Certified correlations of the spin-(1, ½) XYZ chain with single-ion anisotropy

Each cell n ∈ ℤ has spins aₙ and bₙ of lengths 1 and ½ (ħ = 1), and

H = Σₙ [−aˣₙbˣₙ − bˣₙaˣₙ₊₁ − 0.5 (aʸₙbʸₙ + bʸₙaʸₙ₊₁) − 2 (aᶻₙbᶻₙ + bᶻₙaᶻₙ₊₁) − (aᶻₙ)²].

Bound the mean of O = aʸₙbʸₙ, averaged over n, in every ground state, and then other correlations.

Bounds, including those on probabilities, are rounded outwards (lower ones down, upper ones up). Widths and probabilities come from the printed bounds.

The spectrum of O runs from −0.5 to 0.5. A matrix-product state of bond dimension χ = 8 has energy at most U = −3.013326 per cell. A ground state of H is a trial state for H + tΣₙO, so if that operator's energy is at least L(t), then t⟨O⟩ ≥ L(t) − U.

For t = 0.25, that operator is the sum of the translates of

K = −0.55 aˣ₁bˣ₁ − 0.45 aˣ₂bˣ₂ − bˣ₁aˣ₂ − 0.25 aʸ₁bʸ₁ − 0.5 bʸ₁aʸ₂ − 1.95 aᶻ₁bᶻ₁ − 0.05 aᶻ₂bᶻ₂ − 2 bᶻ₁aᶻ₂ + 0.7 (aᶻ₁)² − 1.7 (aᶻ₂)².

The sectors of K begin at −3.0233 for even parity under Π(−1)^(s − m) and −2.974 for odd. So ⟨O⟩ ≥ (−3.024 + 3.013326)/0.25 ≥ −0.043.

For t = −0.5, take

K = −aˣ₁bˣ₁ − bˣ₁aˣ₂ − aʸ₁bʸ₁ − 0.5 bʸ₁aʸ₂ − 2 aᶻ₁bᶻ₁ − 2 bᶻ₁aᶻ₂ + 0.75 (aᶻ₁)² − 1.75 (aᶻ₂)².

The sectors of K begin at −3.0071 for even parity and −3.0071 for odd. So ⟨O⟩ ≤ (−3.008 + 3.013326)/(−0.5) ≤ −0.010.

Averaged over translations, any state's density matrix on the consecutive sites a₁, b₁, a₂, b₂, a₃, b₃ (written a₁…b₃) has equal marginals on its first and last four spins. Minimizing the energy over all such matrices, at round values of t picked with hindsight from the optimization below, gives:

t | L(t) | ⟨O⟩
−0.05 | −3.01211 | ≤ −0.0243
−0.02 | −3.012832 | ≤ −0.0247
−0.01 | −3.013085 | ≤ −0.0241
0.01 | −3.013607 | ≥ −0.0281
0.02 | −3.013875 | ≥ −0.0275
0.05 | −3.01471 | ≥ −0.0277

With t optimized for each side (in places only coarsely), and shown rounded, the interval closes as follows. Each row rests on separate certificates, which are not printed. Widths are fractions of the operator's spectral range.

best cluster tried of each length, by L(0) | L(0) | best t found (lower, upper) | ⟨O⟩ | width | time
a₁b₁a₂ | −3.0197 | 0.57, −0.41 | −0.059 to −0.013 | 4.6% | 0.04 s
a₁…b₂ | −3.0146 | 0.21, −0.21 | −0.040 to −0.017 | 2.3% | 0.3 s
a₁…a₃ | −3.01344 | 0.065, −0.065 | −0.0295 to −0.0230 | 0.65% | 0.3 s
a₁…b₃ | −3.013344 | 0.0285, −0.026 | −0.0274 to −0.0247 | 0.27% | 3 s

Without any U, a₁…b₃ allows −0.5 to 0.5; with U = −2.99999 (χ = 1), −0.063 to 0.011.

The same method bounds other means. The last two columns, from the density matrix that gives L(0) and from the trial state, are uncertified.

operator | spectral range | proved on a₁…b₃ | width | at L(0) | trial state
aˣₙbˣₙ | 1 | 0.0259 to 0.0287 | 0.28% | 0.0273 | 0.0273
aʸₙbʸₙ | 1 | −0.0274 to −0.0247 | 0.27% | −0.0261 | −0.0261
aᶻₙbᶻₙ | 1 | 0.49668 to 0.49718 | 0.050% | 0.49693 | 0.49695
(aᶻₙ)² | 1 | 0.99682 to 0.99727 | 0.045% | 0.99705 | 0.99707
aˣₙaˣₙ₊₁ | 2 | 0.0071 to 0.0109 | 0.19% | 0.0090 | 0.0086
aᶻₙaᶻₙ₊₁ | 2 | 0.99320 to 0.99419 | 0.050% | 0.99371 | 0.99374
aʸₙaʸₙ₊₁ | 2 | −0.0072 to −0.0038 | 0.17% | −0.0055 | −0.0053
bˣₙbˣₙ₊₁ | 0.5 | 0.0026 to 0.0043 | 0.34% | 0.0035 | 0.0033
bᶻₙbᶻₙ₊₁ | 0.5 | 0.24690 to 0.24733 | 0.086% | 0.24712 | 0.24713

These averages over n have consequences. The term −0.5 aʸₙbʸₙ has a positive mean energy, at least 0.012. The spin aₙ has z component 0 with mean probability 0.2 to 0.4%.